Sharing the field among bonds: the XYZ model in a field on a graph of six sites and six bonds

Each site has a spin ½ with Pauli matrices X, Y, Z, and a string is a product of these. Enclose the lowest eigenvalue E₀ of
  (a) H = 3X₁X₂ − Z₁Z₂ − 2X₂X₃ − 2Y₂Y₃ + 3X₃X₄ + 3X₃X₅ + 4X₄X₆ − Y₄Y₆ − Z₄Z₆ + 4X₅X₆ − Y₅Y₆ − Z₅Z₆ − 8Z₁ − 8Z₂ − 3Z₃ − 8Z₄ − 8Z₅ − 8Z₆
  (b) H = −3X₁X₂ − 2Y₁Y₂ + Z₁Z₂ + 3X₂X₃ − Y₂Y₃ + 2Z₂Z₃ − 2X₃X₄ − 2Y₃Y₄ − Z₃Z₄ − 2X₃X₅ − Y₃Y₅ − Z₃Z₅ − 3X₄X₆ − 2Y₄Y₆ − Z₄Z₆ − 2X₅X₆ − 2Y₅Y₆ + Z₅Z₆ − 8Z₁ − Z₂ − 8Z₃ − 8Z₄ − 4Z₅ − 8Z₆

Bounds are rounded outwards (lower ones down, upper ones up). Percentages come from the rounded numbers as printed.

(a) Giving each term its own lowest eigenvalue, E₀ ≥ −69. On one bond, ZZ = q = ±1 is conserved, so YY = −qXX and the second Z is q times the first. That leaves two anticommuting strings, so xXX + yYY + zZZ with fields −b and −b′ has the lowest level qz − √((x − qy)² + (b + qb′)²), listed below for q = 1 and then −1. Each site's field may be divided among its bonds so as to raise the total. Split H into the left sides of
  3X₁X₂ − Z₁Z₂ − 8Z₁ − 4Z₂ ≥ min(−1 − √(3² + 12²), 1 − √(3² + 4²)) = −1 − 3√17
  −2X₂X₃ − 2Y₂Y₃ − 4Z₂ − Z₃ ≥ min(−√(0² + 5²), −√(4² + 3²)) = −5
  3X₃X₄ − Z₃ − 4Z₄ ≥ min(−√(3² + 5²), −√(3² + 3²)) = −√34
  3X₃X₅ − Z₃ − 4Z₅ ≥ −√34
  4X₄X₆ − Y₄Y₆ − Z₄Z₆ − 4Z₄ − 4Z₆ ≥ min(−1 − √(5² + 8²), 1 − √(3² + 0²)) = −1 − √89
  4X₅X₆ − Y₅Y₆ − Z₅Z₆ − 4Z₅ − 4Z₆ ≥ −1 − √89
So E₀ ≥ −8 − 3√17 − 2√34 − 2√89 ≥ −50.8992.

For an upper bound, start from the state with Z₁ = Z₂ = Z₃ = Z₄ = Z₅ = Z₆ = 1. With c = cos θ and s = sin θ, U = exp(iθG/2) has U†PU = cP + i·sPG if P anticommutes with G. Apply U in turn for
  G = Y₄X₆, c₁ = 24/25, s₁ = 7/25
  G = Y₅X₆, c₂ = 24/25, s₂ = 7/25
  G = Y₃X₅, c₃ = 24/25, s₃ = 7/25
Only products of the fixed strings have nonzero means in the starting state, so ⟨X₁X₂⟩ = ⟨X₂X₃⟩ = ⟨Y₂Y₃⟩ = 0, ⟨Z₁Z₂⟩ = ⟨Z₁⟩ = ⟨Z₂⟩ = 1, ⟨X₃X₄⟩ = −s₁s₂s₃ = −343/15625, ⟨X₃X₅⟩ = −s₃ = −7/25, ⟨X₄X₆⟩ = −s₁ = −7/25, ⟨Y₄Y₆⟩ = s₁c₂ = 168/625, ⟨Z₄Z₆⟩ = c₂ = 24/25, ⟨X₅X₆⟩ = −s₂ = −7/25, ⟨Y₅Y₆⟩ = c₁s₂c₃ = 4032/15625, ⟨Z₅Z₆⟩ = c₁c₃ = 576/625, ⟨Z₃⟩ = c₃ = 24/25, ⟨Z₄⟩ = c₁ = 24/25, ⟨Z₅⟩ = c₂c₃ = 576/625, ⟨Z₆⟩ = c₁c₂ = 576/625. This gives ⟨H⟩ = −1 + 3·(−343/15625) + 3·(−7/25) + 4·(−7/25) − 168/625 − 24/25 + 4·(−7/25) − 4032/15625 − 576/625 − 8 − 8 − 3·(24/25) − 8·(24/25) − 8·(576/625) − 8·(576/625) ≤ −47.8599.

Hence −50.8992 ≤ E₀ ≤ −47.8599, a gap of 6.4% of the trial energy's depth below the spectrum's mean (at 0). Numerically (uncertified) E₀ ≈ −48.6009, so the lower bound has 76% of the slack.

(b) Term by term, E₀ ≥ −69. Split H into the left sides of
  −3X₁X₂ − 2Y₁Y₂ + Z₁Z₂ − 8Z₁ + (1/2)Z₂ ≥ min(1 − √(1² + (15/2)²), −1 − √(5² + (17/2)²)) = −1 − √389/2
  3X₂X₃ − Y₂Y₃ + 2Z₂Z₃ − (3/2)Z₂ − 7Z₃ ≥ min(2 − √(4² + (17/2)²), −2 − √(2² + (11/2)²)) = −2 − √137/2
  −2X₃X₄ − 2Y₃Y₄ − Z₃Z₄ − (1/2)Z₃ − 2Z₄ ≥ min(−1 − √(0² + (5/2)²), 1 − √(4² + (3/2)²)) = −7/2
  −2X₃X₅ − Y₃Y₅ − Z₃Z₅ − (1/2)Z₃ − 2Z₅ ≥ min(−1 − √(1² + (5/2)²), 1 − √(3² + (3/2)²)) = −1 − √29/2
  −3X₄X₆ − 2Y₄Y₆ − Z₄Z₆ − 6Z₄ − (5/2)Z₆ ≥ min(−1 − √(1² + (17/2)²), 1 − √(5² + (7/2)²)) = −1 − √293/2
  −2X₅X₆ − 2Y₅Y₆ + Z₅Z₆ − 2Z₅ − (11/2)Z₆ ≥ min(1 − √(0² + (15/2)²), −1 − √(4² + (7/2)²)) = −13/2
So E₀ ≥ −15 − √29/2 − √137/2 − √293/2 − √389/2 ≥ −41.9651.

For an upper bound, take these blocks side by side (unnormalized, with Z = 1 on ↑):
  |↑↑↓⟩ − 7|↑↓↑⟩ − 2|↓↑↑⟩ on sites 1, 2 and 3, with ⟨Z₁⟩ = 23/27, ⟨Z₂⟩ = −22/27, ⟨X₃⟩ = ⟨Y₃⟩ = 0, ⟨Z₃⟩ = 26/27, ⟨X₁X₂⟩ = ⟨Y₁Y₂⟩ = 14/27, ⟨Z₁Z₂⟩ = −26/27, ⟨X₂X₃⟩ = ⟨Y₂Y₃⟩ = −7/27, ⟨Z₂Z₃⟩ = −23/27
  |↑↑↑⟩ on sites 4, 5 and 6, with ⟨X₄⟩ = ⟨Y₄⟩ = ⟨X₅⟩ = ⟨Y₅⟩ = ⟨X₄X₆⟩ = ⟨Y₄Y₆⟩ = ⟨X₅X₆⟩ = ⟨Y₅Y₆⟩ = 0, ⟨Z₄⟩ = ⟨Z₅⟩ = ⟨Z₆⟩ = ⟨Z₄Z₆⟩ = ⟨Z₅Z₆⟩ = 1
A term's mean is the product of its parts' means in the blocks. This gives ⟨H⟩ = −3·(14/27) − 2·(14/27) − 26/27 + 3·(−7/27) + 7/27 + 2·(−23/27) − 26/27 − 26/27 − 1 + 1 − 8·(23/27) + 22/27 − 8·(26/27) − 8 − 4 − 8 = −1118/27 ≤ −41.4074.

Hence −41.9651 ≤ E₀ ≤ −41.4074, a gap of 1.3% of the trial energy's depth below the spectrum's mean (at 0). Numerically E₀ ≈ −41.5944, so the lower bound has 66% of the slack.